A wire network of eight cells at flux 1/4 per square

1 2 3 4 ·
1 5 5 5 6
5 5 5 7 8

Equal digits mark the unit squares of one cell, and thin wires follow the cells' outlines. With f = 1/4 flux quanta per square, bound the lowest eigenvalue λ of (−i d/ds − a)², where a is the vector potential along a wire and junctions are Kirchhoff. In a superconductor, λ sets the Little–Parks shift of Tc.

Bounds are rounded outwards (lower ones down, upper ones up). Percentages come from the printed bounds.

From the picture's lower left corner, the junctions are at A(1, 3), B(2, 3), C(3, 3), D(1, 2), E(2, 2), F(3, 2), G(4, 2), H(0, 1), I(4, 1), J(5, 1), K(3, 0), L(4, 0). A ring of length P whose flux is δ from an integer costs at least (2πδ/P)². Share out each wire's kinetic energy among rings:

cells enclosed | wires | P | flux | level | share | share×level ≥
1 | AD AH DH | 6 | 1/2 | π²/36 | 1/6 | 0.0456
2 | AB AD BE DE | 4 | 1/4 | π²/64 | 1/6 | 0.0257
4 | CF CG FG | 4 | 1/4 | π²/64 | 1/6 | 0.0257
5 | DE DH EF FG GI HK IK | 12 | 3/2 | π²/144 | 2/3 | 0.0456
6 | GI GJ IJ | 4 | 1/4 | π²/64 | 1/3 | 0.0514
7 | IK IL KL | 4 | 1/4 | π²/64 | 1/3 | 0.0514
8 | IJ IL JL | 4 | 1/4 | π²/64 | 1/3 | 0.0514
2, 3 | AB AD BC CF DE EF | 6 | 1/2 | π²/36 | 1/6 | 0.0456
3, 4 | BC BE CG EF FG | 6 | 1/2 | π²/36 | 1/6 | 0.0456
1, 2, 3, 4, 5, 6, 7, 8 | AB AH BC CG GJ HK JL KL | 16 | 7/2 | π²/256 | 1/3 | 0.0128

No wire's shares may exceed 1 in all, and each wire collects share×level from every ring through it. The phase θ is for later.

wire | cells beside it | ℓ | θ = 2πf∫x dy | share used | cost per probability
AB | 2 | 1 | 0 | 2/3 | 0.0257 + 0.0456 + 0.0128 = 0.0841
AD | 1, 2 | 1 | −π/2 | 1/2 | 0.0456 + 0.0257 + 0.0456 = 0.1169
AH | 1 | 3 | 0 | 1/2 | 0.0456 + 0.0128 = 0.0584
BC | 3 | 1 | 0 | 2/3 | 0.0456 + 0.0456 + 0.0128 = 0.1040
BE | 2, 3 | 1 | −π | 1/3 | 0.0257 + 0.0456 = 0.0713
CF | 3, 4 | 1 | −3π/2 | 1/3 | 0.0257 + 0.0456 = 0.0713
CG | 4 | 2 | −2π | 2/3 | 0.0257 + 0.0456 + 0.0128 = 0.0841
DE | 2, 5 | 1 | 0 | 1 | 0.0257 + 0.0456 + 0.0456 = 0.1169
DH | 1, 5 | 2 | −π/2 | 5/6 | 0.0456 + 0.0456 = 0.0912
EF | 3, 5 | 1 | 0 | 1 | 0.0456 + 0.0456 + 0.0456 = 0.1368
FG | 4, 5 | 1 | 0 | 1 | 0.0257 + 0.0456 + 0.0456 = 0.1169
GI | 5, 6 | 1 | −2π | 1 | 0.0456 + 0.0514 = 0.0970
GJ | 6 | 2 | −5π/2 | 2/3 | 0.0514 + 0.0128 = 0.0642
HK | 5 | 4 | 0 | 1 | 0.0456 + 0.0128 = 0.0584
IJ | 6, 8 | 1 | 0 | 2/3 | 0.0514 + 0.0514 = 0.1028
IK | 5, 7 | 2 | −3π/2 | 1 | 0.0456 + 0.0514 = 0.0970
IL | 7, 8 | 1 | −2π | 2/3 | 0.0514 + 0.0514 = 0.1028
JL | 8 | 2 | −5π/2 | 2/3 | 0.0514 + 0.0128 = 0.0642
KL | 7 | 1 | 0 | 2/3 | 0.0514 + 0.0128 = 0.0642

The cheapest wire bounds the whole, so λ ≥ 0.0584, set by AH and HK. From above, London's trial state has constant modulus. If its phase winds (1, 0, 0, 0, 2, 0, 0, 0) times around the cells, its loop currents 2πj obey Kirchhoff's equations, with lengths as resistances and winding − flux as the source:

6j₁ − j₂ − 2j₅ = 1 − 1/2
−j₁ + 4j₂ − j₃ − j₅ = −1/4
−j₂ + 4j₃ − j₄ − j₅ = −1/4
−j₃ + 4j₄ − j₅ = −1/4
−2j₁ − j₂ − j₃ − j₄ + 12j₅ − j₆ − 2j₇ = 2 − 3/2
−j₅ + 4j₆ − j₈ = −1/4
−2j₅ + 4j₇ − j₈ = −1/4
−j₆ − j₇ + 4j₈ = −1/4

Thus j ≈ (0.077245, −0.063737, −0.095795, −0.083048, 0.013604, −0.085156, −0.081755, −0.104228), and Σj×(right side) ≈ 0.17385. Times 4π², over the total length 29, this gives λ ≤ 0.2367. The windings (0, 0, 0, 0, 2, 0, 0, 0) give the next-lowest value, 0.2911.

Solving on each wire gives an exact count. The levels below k² number Σ⌊kℓ/π⌋ plus the negative pivots of the Hermitian matrix with diagonal Σ cot kℓ and off-diagonals −Σexp(iθ)/sin kℓ.

Here every kℓ is below π, so only the pivots count.

k | pivots, A to L | count
0.406 | 5.02, 5.70, 4.48, 3.97, 3.83, 3.98, 4.61, 0.749, 6.52, 2.73, 1.54, 0.0060 | 0
0.4061 | 5.02, 5.70, 4.47, 3.96, 3.83, 3.98, 4.61, 0.748, 6.52, 2.73, 1.53, −0.0027 | 1

The count gives 0.164836 ≤ λ ≤ 0.164918. The rings reach 35% of that upper bound, and London's exceeds it by 44%.

The three methods at this and other fields:

flux f | rings' bound, best shares | λ | London's bound | windings
1/16 | 0.0208 | 0.0420 to 0.0421 | 0.0465 | (0, 0, 0, 0, 1, 0, 0, 0)
1/8 | 0.0353 | 0.0691 to 0.0692 | 0.0728 | (0, 0, 0, 0, 1, 0, 0, 0)
3/16 | 0.0503 | 0.138 to 0.139 | 0.169 | (0, 0, 0, 0, 2, 0, 0, 0)
1/4 | 0.0615 | 0.164836 to 0.164918 | 0.237 | (1, 0, 0, 0, 2, 0, 0, 0)
3/8 | 0.0446 | 0.144 to 0.145 | 0.370 | (1, 0, 1, 0, 2, 0, 0, 1)
1/2 | 0.0606 | 0.127 to 0.128 | 0.395 | (1, 0, 1, 0, 3, 1, 1, 0)